Effective mass along ∇y from the ground state's density, in a face-centred orthorhombic lattice with space group Fddd

In the infinite continuum, H = −∇² + (∇²√ρ)/√ρ has ground state √ρ, where

ρ = 1 − 0.5 C₁
C₁ = sin(x + y) sin z + cos(x − y) cos z

The coordinates are the phases of the reciprocal basis vectors, in which ∇² = ∂x² + 1.5∂y² + 2∂z². For small k along ∇y the lowest band is φ|k|². Bound φ = m/m*, which is also a mean-field condensate's superfluid fraction at this density.

Bounds are rounded outwards (lower ones down, upper ones up). Percentages come from the printed numbers.

For periodic u, the state √ρ exp(iκ(y + u)) has energy κ²J, where J = ⟨ρ|∇(y + u)|²⟩ is a mean over the cell. The best u is exact to order κ², so φ = min J/1.5. Subdividing the cell proves 0.29 ≤ ρ ≤ 1.71, so φ ≥ 0.29. By Cauchy–Schwarz, any conserved current also gives a lower bound. A uniform one gives φ ≥ 1/⟨1/ρ⟩ ≥ 0.85, and straight streamlines (Leggett) the mean of each line's harmonic mean, φ ≥ 0.86. At fixed y, ρ averages to 1, so no u(y) improves on φ ≤ 1.

Any u has a residual r = ∇·ρ∇(y + u), and correcting it would lower J by exactly ⟨r (−∇·ρ∇)⁻¹ r⟩. Replacing ρ there by its extremes puts the minimum between J − R/0.29 and J − R/1.71, where R = ⟨r (−∇²)⁻¹ r⟩. These four waves are needed, with −∇²f = tf:

wave | t | mean square
f₁ = cos(x + y) sin z + sin(x − y) cos z | 4.5 | 1/2
f₂ = sin 2x cos 2y | 10 | 1/4
f₃ = cos 2y sin 2z | 14 | 1/4
f₄ = cos 2x sin 2y cos 2z | 18 | 1/8

∇y·∇C₁ = 1.5 f₁. So u = 0 has r = −0.75 f₁ and R = 0.75²×(1/2)/4.5 ≈ 0.06250, giving 0.856 ≤ φ ≤ 0.976, which gains nothing from below. Next vary u in f₁.

−∇·(C₁∇f₁) = (5/2) f₂ + (7/2) f₃ − (9/2) f₄

With coefficient c₁, J = 1.5 + 0.75 c₁ + 2.25 c₁². Near its minimum, u = −0.17 f₁ has J ≈ 1.43753 and
r = 0.015 f₁ − 0.2125 f₂ − 0.2975 f₃ + 0.3825 f₄.
Then R ≈ 0.00375 (42% from f₃, 30% from f₂, 27% from f₄ and the rest from f₁), so 0.9497 ≤ φ ≤ 0.9569. The best u has the symmetry of ∇y·∇ρ, and all such waves up to a cutoff give:

symmetrized waves in u | J/1.5 ≤ | φ ≥ | φ ≤ | width/(1 − φ) | time
1 with t ≤ 4.5 | 0.9584 | 0.9501 | 0.9570 | 16% | 1 ms
3 with t ≤ 12.5 | 0.9576 | 0.9515 | 0.9566 | 11% | 6 ms
7 with t ≤ 20.5 | 0.95575 | 0.95515 | 0.95565 | 1.1% | 1 ms
16 with t ≤ 36 | 0.955564 | 0.955484 | 0.955550 | 0.15% | 5 ms
36 with t ≤ 62 | 0.9555372 | 0.9555303 | 0.9555361 | 0.013% | 1 ms
81 with t ≤ 102 | 0.95553483 | 0.95553457 | 0.95553478 | 0.00047% | 2 ms

So 1.04653438 ≤ m*/m ≤ 1.04653462. Second order in ρ − 1 gives 1 − 0.06250/1.5, which is provably too high, by about 6.3% of 1 − φ. Along ∇x, φ lies in [0.9704, 0.9705], so that direction is lighter. Along ∇z, φ lies in [0.9404, 0.9405], so that direction is heavier.

Changing the modulation gives:

ρ | second order | certified φ
1 − 0.25 C₁ | 0.9896 | [0.9894, 0.9895]